Ground-state bootstrap of two coupled Kerr oscillators with one-photon driving

Bosonic modes a and b have, with no cut-off on the number of quanta,
  H = a†²a² − 0.25(a† + a) + 2b†²b² + (a†b†a + a†ab).
Bound its lowest eigenvalue E₀ on both sides.

Bounds, including derived ones, are rounded outwards (lower ones down, upper ones up). Widths and growth factors come from the printed numbers.

Means are taken in a ground state, averaged over complex conjugation, so they are real. The equations of motion are
  [a, H] = 2a†a² + b†a + ab − 0.25
  [b, H] = 4b†b² + a†a
Stationarity, ⟨[O, H]⟩ = 0, gives
  O = a: 2⟨a†a²⟩ + ⟨ab⟩ + ⟨b†a⟩ − 0.25 = 0
  O = b: 4⟨b†b²⟩ + ⟨a†a⟩ = 0
  O = a²: 4⟨a†a³⟩ + 2⟨a²b⟩ + 2⟨b†a²⟩ + 2⟨a²⟩ − 0.5⟨a⟩ = 0
  O = a†b: −2⟨a†b†a²⟩ + 4⟨b†²ab⟩ + ⟨a†a²⟩ − ⟨b†ab⟩ − ⟨b†²a⟩ + 0.25⟨b⟩ = 0
  O = ab: 2⟨a†a²b⟩ + 4⟨b†ab²⟩ + ⟨a†a²⟩ + ⟨ab²⟩ + ⟨b†ab⟩ + ⟨a⟩ − 0.25⟨b⟩ = 0
No operator lowers the ground energy, so ⟨O†[H, O]⟩ ≥ 0:
  O = a: −2⟨a†²a²⟩ − 2⟨a†ab⟩ + 0.25⟨a⟩ ≥ 0
  O = a†: 2⟨a†²a²⟩ + 2⟨a†ab⟩ + 4⟨a†a⟩ − 0.25⟨a⟩ + 2⟨b⟩ ≥ 0
  O = b: −4⟨b†²b²⟩ − ⟨a†ab⟩ ≥ 0
  O = b†: 4⟨b†²b²⟩ + ⟨a†ab⟩ + 8⟨b†b⟩ ≥ 0
  O = a†a: 0.25⟨a⟩ ≥ 0
  O = a†b: 2⟨a†²b†a²b⟩ − 4⟨a†b†²ab²⟩ − ⟨a†²a²b⟩ + 2⟨a†b†ab²⟩ + 4⟨a†b†ab⟩ − 4⟨b†²b²⟩ − 2⟨a†ab⟩ − 0.25⟨b†ab⟩ + 2⟨b†b²⟩ ≥ 0

For a short certificate, H equals −1.82 + v†Gv, where the positive pivots of G's Gaussian elimination show that it is a sum of squares:
  v = (b†b, a†a, b, a, b†, a†, 1), G = [2, 0, −0.5718, 0.1365, 0.5718, −0.1365, −1.502; 0, 1, 0.7882, 0.1473, 0.2118, −0.1473, −0.5736; −0.5718, 0.7882, 0.7917, 0.06583, 0, −0.08102, −0.0103; 0.1365, 0.1473, 0.06583, 0.10003, 0.08102, 0, −0.2569; 0.5718, 0.2118, 0, 0.08102, 0.2123, −0.06583, −0.5615; −0.1365, −0.1473, −0.08102, 0, −0.06583, 0.04717, 0.1542; −1.502, −0.5736, −0.0103, −0.2569, −0.5615, 0.1542, 1.56053], pivots ≈ 2.0, 1.0, 0.0070, 0.051, 0.0017, 0.0020, 0.031
So E₀ ≥ −1.82.

By themselves, squares O†O with O above degree 2 add nothing, since their leading terms can't cancel. They count in the rows that impose both ⟨O†O⟩ ≥ 0 and ⟨O†[H, O]⟩ ≥ 0. The table has the least and greatest ⟨H⟩ that the constraints allow, for all O up to a degree, from exactly checked semidefinite duals. The width between them is relative to 0.945, the best upper bound's gain over the best coherent state, whose energy is about −0.516.

constraints | free moments | lower | upper | width | seconds
squares only | 37 | −1.554 | none | — | 0.04
both, degree 2 | 52 | −1.548 | −0.173 | 1.5 | 0.2
both, degree 3 | 121 | −1.4627 | −1.418 | 0.047 | 3
both, degree 4 | 229 | −1.460711091 | −1.460711090 | 1.1×10⁻⁹ | 40

A trial state with 30 oscillator states a mode gives E₀ ≤ −1.460711090. With constraints left out at degree 3, each bound's distance from the opposite end of the best interval, [−1.460711091, −1.460711090], grows by the factor in brackets:

restriction | lower | upper
O above degree 2 only annihilates | −1.536 (×38) | −0.365 (×26)
O above degree 2 has at most one creation operator | −1.482 (×11) | −0.650 (×19)
no O above degree 2 mixes modes | −1.480 (×9.7) | −0.630 (×19)
⟨O†[H, O]⟩ ≥ 0 only to degree 2, stationarity kept | −1.481 (×10) | −0.716 (×17)
⟨O†O⟩ only to degree 2 | −1.534 (×37) | −0.810 (×15)

With ⟨H⟩ at most the trial state's energy, the constraints bound other means, beside uncertified values.

mean of | certified at degree 3 | an optimum with squares only
a†a | [1.228, 1.254] | 1.28
b†b | [0.7097, 0.7153] | 0.81
a†²a² | [0.507, 0.542] | 0.59
a† + a | [1.494, 1.543] | 1.33
a†² + a² | [0.506, 0.520] | 0.24
a†b + b†a | [−1.034, −1.003] | −0.87
a†b† + ab | [−1.323, −1.280] | −1.12
a†b†ab | [0.904, 0.927] | 1.01

The best coherent state, rounded to a = 0.8 and b = −0.6, gives E₀ ≤ −0.499. On the Fock states |1, 0⟩, |1, 1⟩, |1, 2⟩, |2, 0⟩, |2, 1⟩,
  H = [0, 1, 0, −0.25√2, 0; 1, 0, √2, 0, −0.25√2; 0, √2, 4, 0, 0; −0.25√2, 0, 0, 2, 2; 0, −0.25√2, 0, 2, 2],
and the vector (−0.83, 1, −0.27, −0.24, 0.25) gives E₀ ≤ −1.30. The ratio ⟨a†²a²⟩/⟨a†a⟩² is in [0.322, 0.360], so the number distribution is narrower than Poisson's. The covariance of a†a and b†b is positive, in [0.007, 0.056].